Band minimum with Rashba spin–orbit coupling, in an oblique lattice with plane group p1

A spin-½ particle in the infinite plane has H = p² + 1.5 p₁σy − 1.5 p₂σx + V, where p₁ and p₂ are the components of −i∇ along ∇x and across it (on the side of ∇y), and

V = 0.3 C₁ − 0.3 C₂ − 0.3 C₃
C₁ = sin x
C₂ = cos y
C₃ = cos(x − y)

The coordinates are the phases bᵢ·r of the cell's reciprocal basis, so ∇² = ∂x² + 0.5∂x∂y + 1.25∂y², with energies in units of ħ²b₁²/2m. Reciprocal vectors G = (h, j) have integer entries, and |G|² = h² + 0.5hj + 1.25j². Bound its least energy E₁ over all Bloch vectors. Γ is the point k = 0.

Bounds are rounded outwards (lower ones down, upper ones up), and squared distances are rounded up. Percentages come from the printed numbers.

Term by term V ≥ −(0.3×1 + 0.3×1 + 0.3×1) = −0.9, and subdividing the cell proves V ≥ v = −0.78. First bound E₀, the least energy of p² + V, whose eigenfunction is positive and so fully symmetric.

function | t = p² | mean square
f₁ = 1 | 0 | 1
f₂ = sin x | 1 | 1/2
f₃ = cos y | 1.25 | 1/2
f₄ = sin y | 1.25 | 1/2
f₅ = cos(x − y) | 1.75 | 1/2
f₆ = sin(x − y) | 1.75 | 1/2
f₇ = sin(x + y) | 2.75 | 1/2
f₈ = cos 2x | 4 | 1/2
f₉ = sin(2x − y) | 4.25 | 1/2

C₁f₁ = f₂
C₂f₁ = f₃
C₃f₁ = f₅
Vf₁ = 0.3 f₂ − 0.3 f₃ − 0.3 f₅
C₁f₂ = (1/2) f₁ − (1/2) f₈
C₂f₂ = (1/2) f₆ + (1/2) f₇
C₃f₂ = (1/2) f₄ + (1/2) f₉
Vf₂ = 0.15 f₁ − 0.15 f₄ − 0.15 f₆ − 0.15 f₇ − 0.15 f₈ − 0.15 f₉

Orthogonal to f₁ and f₂, p² + V ≥ t + v ≥ 1 − 0.78 = 0.22. So E = −0.155 is a lower bound if the Schur complement of p² + V − E on f₁ and f₂ is nonnegative. Each other function lowers that by at most the product of its couplings over t + v − E, which leaves [[a, b], [b, c]], with
a = 0.155 − 0.045/0.625 − 0.045/1.125 ≥ 0.043
c = 0.5775 − 0.01125/0.625 − 0.01125/1.125 − 0.01125/2.125 − 0.01125/3.375 − 0.01125/3.625 ≥ 0.5377
b = 0.15
As a > 0 and ac ≥ b², E₀ ≥ −0.155. From above, f₁ + u f₂ has energy (0.3 u + 0.5 u²)/(1 + 0.5 u²), and u = −0.29 gives E₀ ≤ −0.043. More functions give −0.1054 ≤ E₀ ≤ −0.1053.

Without V the least energy is min [p² − 1.5 |p|] = −0.5625, so E₁ ≥ −1.343. Multiplying the minimizing spinor plane wave by that eigenfunction gives E₁ ≤ E₀ − 0.5625 ≤ −0.667. Completing squares, H = (p₁ + 0.75σy)² + (p₂ − 0.75σx)² − 1.125 + V. A gauge field, even a matrix one, can't bring the kinetic energy below that of the spinor's modulus, so this diamagnetic inequality gives E₁ ≥ E₀ − 1.125 ≥ −1.231. Or give a share s of p² to the spin terms and the rest to V, and add the two parts' least energies. These rows include the best of s = 0.1, 0.2, …, 0.9:

s | spin part ≥ | lattice part ≥ | E₁ ≥
0.6 | −0.938 | −0.240 | −1.178
0.8 | −0.704 | −0.369 | −1.073

The equal energies at ±k (time reversal) leave 1/2 of the zone, a polygon with corners (5/38, −10/19), (−5/38, 10/19), (23/38, −8/19), (15/38, 8/19) and (15/38, −11/19). Keep 82 spinor waves, and use H ≥ p² − 1.5 |p| − 0.78 on the rest, with |p| ≥ |G| − max |k|, in a Schur complement at energy 0.5, to get a lower matrix. Cut the domain into cells, and let μ be the lower matrix's least eigenvalue at k, which is at most the lowest band there. For any point c, μ − |k − c|² is concave in k, so its least value at the corners bounds the whole cell. With rounded entries, eight triangles give E₁ ≥ −0.895:

corners | μ there | c | squared distance to c | least difference
(0, 0), (−5/38, 10/19), (15/76, 4/19) | −0.744, −0.794, −0.793 | (−0.05, 0.3) | 0.108, 0.062, 0.061 | −0.856
(5/38, −10/19), (0, 0), (5/19, −1/19) | −0.794, −0.744, −0.776 | (0.19, −0.3) | 0.075, 0.121, 0.091 | −0.869
(5/38, −10/19), (23/38, −8/19), (5/19, −1/19) | −0.794, −0.807, −0.776 | (0.32, −0.35) | 0.091, 0.078, 0.106 | −0.885
(5/38, −10/19), (23/38, −8/19), (15/38, −11/19) | −0.794, −0.807, −0.807 | (0.38, −0.47) | 0.073, 0.060, 0.015 | −0.867
(15/76, 4/19), (−5/38, 10/19), (15/38, 8/19) | −0.793, −0.794, −0.807 | (0.14, 0.46) | 0.074, 0.071, 0.062 | −0.869
(5/19, −1/19), (0, 0), (15/38, 8/19) | −0.776, −0.744, −0.807 | (0.22, 0.24) | 0.103, 0.147, 0.088 | −0.895
(5/19, −1/19), (1/2, 0), (15/38, 8/19) | −0.776, −0.751, −0.807 | (0.34, 0.21) | 0.103, 0.064, 0.065 | −0.879
(5/19, −1/19), (23/38, −8/19), (1/2, 0) | −0.776, −0.807, −0.751 | (0.46, −0.26) | 0.073, 0.042, 0.092 | −0.849

Ritz's value at about (0.383, −0.422), found by the bisection below, gives E₁ ≤ −0.812583. The slack is the distance to the best upper bound, as a share of E₀ − E₁ ≈ 0.707. Now bisect the worst cell repeatedly, each half keeping its parent's bound if that is better. Here the corner values and distances aren't rounded.

method | E₁ ≥ | slack | time
diamagnetic | −1.231 | 59% | –
sharing, s = 0.8 | −1.073 | 37% | –
three triangles | −1.144 | 47% | 19 ms
eight triangles | −0.892 | 11% | 73 ms
30 triangles | −0.826 | 1.9% | 0.3 s
120 triangles | −0.812645 | 0.0088% | 1.4 s

So −0.812645 ≤ E₁ ≤ −0.812583. At Γ the band is at least −0.744, so the minimum isn't there. The spin terms gain between 1.25 and 1.26 times what they do without V. At other couplings:

spin–orbit terms times | E₀ − E₁ | without V | a near-best k
0.5 | [0.179, 0.180] | 0.141 | (0.31, 0.24)
1 | [0.707, 0.708] | 0.563 | (0.38, −0.42)
1.5 | [1.475, 1.476] | 1.266 | (0.11, −0.05)